Weighted clusters for the spin-1/2 Heisenberg model in a field on the triangle-decorated PtS net, J = (1, 1, 1), h = 0.6

Spins 1/2 sit on the infinite PtS net with an extra site joined to both ends of every bond. Its 3D cell has twelve sites (A1, A2, B1, B2, C1 to C8), and B1(0,−1,0) is B1 shifted by (0,−1,0) cells. Each cell's 24 bonds form three symmetry classes:
class 1, J₁ = 1: A1–B1, A1–B1(0,−1,0), A1–B2(0,0,1), A1–B2(0,−1,1), A2–B1, A2–B1(−1,0,0), A2–B2, A2–B2(−1,0,0) (original bonds, making a connected net)
class 2, J₂ = 1: A1–C2(0,−1,1), A1–C4, A1–C6, A1–C7, A2–C1, A2–C3, A2–C5(−1,0,0), A2–C8 (making four-arm stars)
class 3, J₃ = 1: B1–C1, B1–C3(1,0,0), B1–C6(0,1,0), B1–C7, B2–C2, B2–C4(0,0,−1), B2–C5, B2–C8 (making four-arm stars)
H = Σ J Sᵢ·Sⱼ − h Σ Sᶻᵢ counts each bond once, with h = 0.6 and ħ = 1. Bound the ground-state energy per site, e.

Bounds are rounded outwards (lower ones down, upper ones up), and a tiny safety margin can shift even round values. Unless stated otherwise, gaps and percentages come from the printed numbers.

Let c₁, c₂, c₃ be the means of ⟨S·S⟩ over each class and m(A), m(B), m(C) those of ⟨Sᶻ⟩ over each letter's sites. Then e = (2/3)c₁ + (2/3)c₂ + (2/3)c₃ − 0.1 m(A) − 0.1 m(B) − 0.4 m(C). Let each bond take the field 0.075 |J| from an A site, 0.075 |J| from a B site and 0.3 |J| from a C site. One bond splits by its total Sᶻ, with levels −0.75, 0.25, 0.175, 0.325 in class 1; −0.7625, 0.2625, 0.0625, 0.4375 in classes 2 and 3. Term by term, e ≥ −(2/3) × 0.75 − (4/3) × 0.7625 > −1.5167.

Any state bounds e from above. These repeat a unit along the given cell vectors, perhaps with commuting or disjoint gates on top, so that interval arithmetic can evaluate them on the infinite lattice.
optimized unit | repeated by | e ≤
twelve unentangled spins | (1,0,0) (0,1,0) (0,0,1) | −0.4074
twelve spins with 24 commuting gates exp(−iθSᶻSᶻ), one a bond, in local axes | (1,0,0) (0,1,0) (0,0,1) | −0.4893
one 14-site and one 10-site cluster | (1,0,0) (0,2,0) (0,0,1) | −0.4790
one 14-site and one 10-site cluster joined by five 4-site gates | (1,0,0) (0,2,0) (0,0,1) | −0.5035

For Anderson's cluster bound, spread one cell's total couplings, 8 for c₁, 8 for c₂, 8 for c₃, −1.2 for m(A), −1.2 for m(B) and −4.8 for m(C), over the matching terms in a cluster, to make an operator W. Averaged over its symmetry copies, ⟨W⟩ = 12e in the ground state, so e ≥ λ/12 for its lowest eigenvalue λ. The weights can be tuned, and other terms added with weights that cancel over equivalent places, since neither changes that average. These are six of 50 clusters tried with tuned weights, each the best trade-off of bound and simplicity in its size range, except V, picked as a weaker contrast:
I, C1 with its two neighbours and two further sites: C1, A2, B1, B2, A2(1,0,0)
II, C1 with its two neighbours and four further sites: C1, A2, B1, C8, B2, A2(1,0,0), C3(1,0,0)
III, C1 with its two neighbours and six further sites: C1, A2, B1, C8, B2, A2(1,0,0), C3(1,0,0), C3, B1(−1,0,0)
IV, A1 with its eight neighbours and three further sites: A1, C2(0,−1,1), B2(0,−1,1), C4, B2(0,0,1), C6, B1(0,−1,0), C7, B1, A1(0,−1,0), C4(0,−1,0), C7(0,−1,0)
V, a class-1 square with eight of its 20 neighbours: A1, B1, A1(0,1,0), B2(0,0,1), C4, C7, C2(0,0,1), C6(0,1,0), C1, C3(1,0,0), C5(0,0,1), C8(0,0,1)
VI, a class-2 bond with its seven neighbours and five further sites: A1, C2(0,−1,1), B2(0,−1,1), C6, B1(0,−1,0), C4, B2(0,0,1), C7, B1, A1(0,−1,0), C4(0,−1,0), C7(0,−1,0), C5(0,−1,1), C8(0,−1,1)

The table has certified lower bounds on e, with the number of free weights in brackets. The gap is from a row's best bound to the best trial state's energy, relative to that energy's magnitude, 0.5035.
cluster | sites | bonds by class | equal weights | tuned weights | added pair terms | added three-site terms | gap | seconds
I | 5 | 4+1+1 | −0.8182 | −0.6312 (5) | −0.6294 (11) | −0.6095 (21) | 21% | 0.2
II | 7 | 4+3+3 | −0.6597 | −0.5855 (11) | −0.5812 (33) | −0.5776 (111) | 15% | 1
III | 9 | 5+4+4 | −0.6358 | −0.5715 (16) | −0.5688 (48) | −0.5615 (158) | 12% | 10
IV | 12 | 6+6+6 | −0.5711 | −0.5578 (10) | −0.5557 (38) | −0.5512 (176) | 9.5% | 41
V | 12 | 4+4+8 | −0.6469 | −0.5741 (2) | −0.5739 (6) | −0.5731 (13) | 14% | 6
VI | 14 | 6+6+8 | −0.5829 | −0.5506 (26) | not run | not run | 9.4% | 23
On VI, tuned weights close 41% of the gap from −0.5829. The 9 sites of III beat the 12 of V by 0.0116.

Number the sites of IV from 1 to 12. Each row's terms share its weight evenly.
for | terms | equal weight | mean in a ground state of that W | tuned weight
c₁ | 1–3, 1–7 | 8/3 | −0.138 | 3.72
c₁ | 1–5, 1–9 | 8/3 | −0.388 | 1.79
c₁ | 3–10, 7–10 | 8/3 | −0.427 | 2.49
c₂ | 1–2, 1–6 | 8/3 | −0.088 | 3.29
c₂ | 1–4, 1–8 | 8/3 | 0.036 | 2.34
c₂ | 10–11, 10–12 | 8/3 | 0.166 | 2.37
c₃ | 2–3, 6–7 | 8/3 | −0.305 | 3.29
c₃ | 3–11, 7–12 | 8/3 | −0.346 | 3.11
c₃ | 4–5, 8–9 | 8/3 | −0.343 | 1.6
m(A) | 1 | −0.6 | −0.034 | −0.88
m(A) | 10 | −0.6 | 0.261 | −0.32
m(B) | 3, 7 | −0.6 | −0.260 | −0.75
m(B) | 5, 9 | −0.6 | −0.148 | −0.45
m(C) | 2, 6 | −1.6 | 0.446 | −1.37
m(C) | 4, 8 | −1.6 | 0.402 | −1.46
m(C) | 11, 12 | −1.6 | 0.446 | −1.97
Equal weights let c₁ be −0.427 on 3–10 but −0.138 on the equivalent 1–3. Tuning gives these two terms the weights 1.2 and 1.9, and both means become −0.215 in a mixture of the tuned W's lowest states. For total Sᶻ = 0, 1, 2, 3, 4, W's lowest levels are −6.3948, −6.6928, −6.6942, −6.6459, −5.9042, and no other sector goes below the least of them. With these rounded weights, interval Cholesky factorization proves W ≥ −6.6943, so e ≥ −0.5579. The table's −0.5578 comes from a separate certificate, with the weights tuned to seven decimals.

That optimum still tells apart operators that the lattice makes equivalent. Added terms equalize the sets (a), (b) and (c) in turn, each the best of up to four tried, using four of the 28 further free weights.
set | added terms | mean just before its turn | weight
(a) | SˣSˣ + SʸSʸ on 3–7 | 0.092 | −0.11
(a) | SˣSˣ + SʸSʸ on 5–9 | 0.166 | 0.11
(b) | SˣSˣ + SʸSʸ on 1–11, 1–12 | 0.003 | 0.28
(b) | SˣSˣ + SʸSʸ on 2–10, 6–10 | −0.023 | −0.28
(c) | SˣSˣ + SʸSʸ on 1–2, 1–6 | −0.059 | −0.33
(c) | SˣSˣ + SʸSʸ on 1–4, 1–8 | −0.061 | −0.49
(c) | SˣSˣ + SʸSʸ on 10–11, 10–12 | −0.053 | 0.82
The 16 earlier weights are now 3.74, 1.83, 2.43, 3.46, 2.73, 1.81, 3.02, 3.4, 1.58, −1.04, −0.16, −0.77, −0.43, −1.02, −1.52, −2.26. With this rounding, W ≥ −6.6806, so e ≥ −0.5568, a gain of 0.0011. With unrounded weights, the three steps bring 46%, 32% and 22% of the gain. The table's −0.5557 comes from a separate certificate, with all 38 free weights tuned to seven decimals.

The best lower bound is the table's entry for VI with tuned weights, whose certificate isn't printed. So −0.5506 ≤ e ≤ −0.5035, which is 0.0961 to 0.1432 below the unentangled state's −0.4074.
uncertified mean | optimum of cluster VI | best trial state | difference × coefficient in e
c₁ | −0.2314 | −0.0647 | 0.1111
c₂ | −0.1163 | −0.2486 | −0.0882
c₃ | −0.2610 | −0.2497 | 0.0075
m(A) | −0.0670 | −0.1986 | 0.0132
m(B) | −0.2092 | −0.1840 | −0.0025
m(C) | 0.4311 | 0.4161 | 0.0060
The last column adds up to 0.0471, which is cluster VI's gap.

Retuning cluster IV, without added terms, at other values of h gives these bounds, beside some of its uncertified means:
h | e ≥ | m(A) | m(B) | m(C)
0 | −0.4674 | 0.00 | 0.00 | 0.00
0.2 | −0.4874 | −0.12 | −0.14 | 0.24
0.4 | −0.5157 | −0.11 | −0.20 | 0.34
0.8 | −0.6072 | 0.05 | −0.23 | 0.44
1 | −0.6625 | 0.13 | −0.25 | 0.46
1.4 | −0.7798 | 0.22 | −0.30 | 0.47
Used as a trial state at another h, the original ground state has energy e + (−(1/6)m(A) − (1/6)m(B) − (2/3)m(C))(h − 0.6), which can't be below that row's bound. Since e ≤ −0.5035, h = 1.4 gives (1/6)m(A) + (1/6)m(B) + (2/3)m(C) ≤ (−0.7798 + 0.5035)/(−0.8) ≤ 0.346 and h = 0 gives (1/6)m(A) + (1/6)m(B) + (2/3)m(C) ≥ (−0.4674 + 0.5035)/0.6 ≥ 0.060.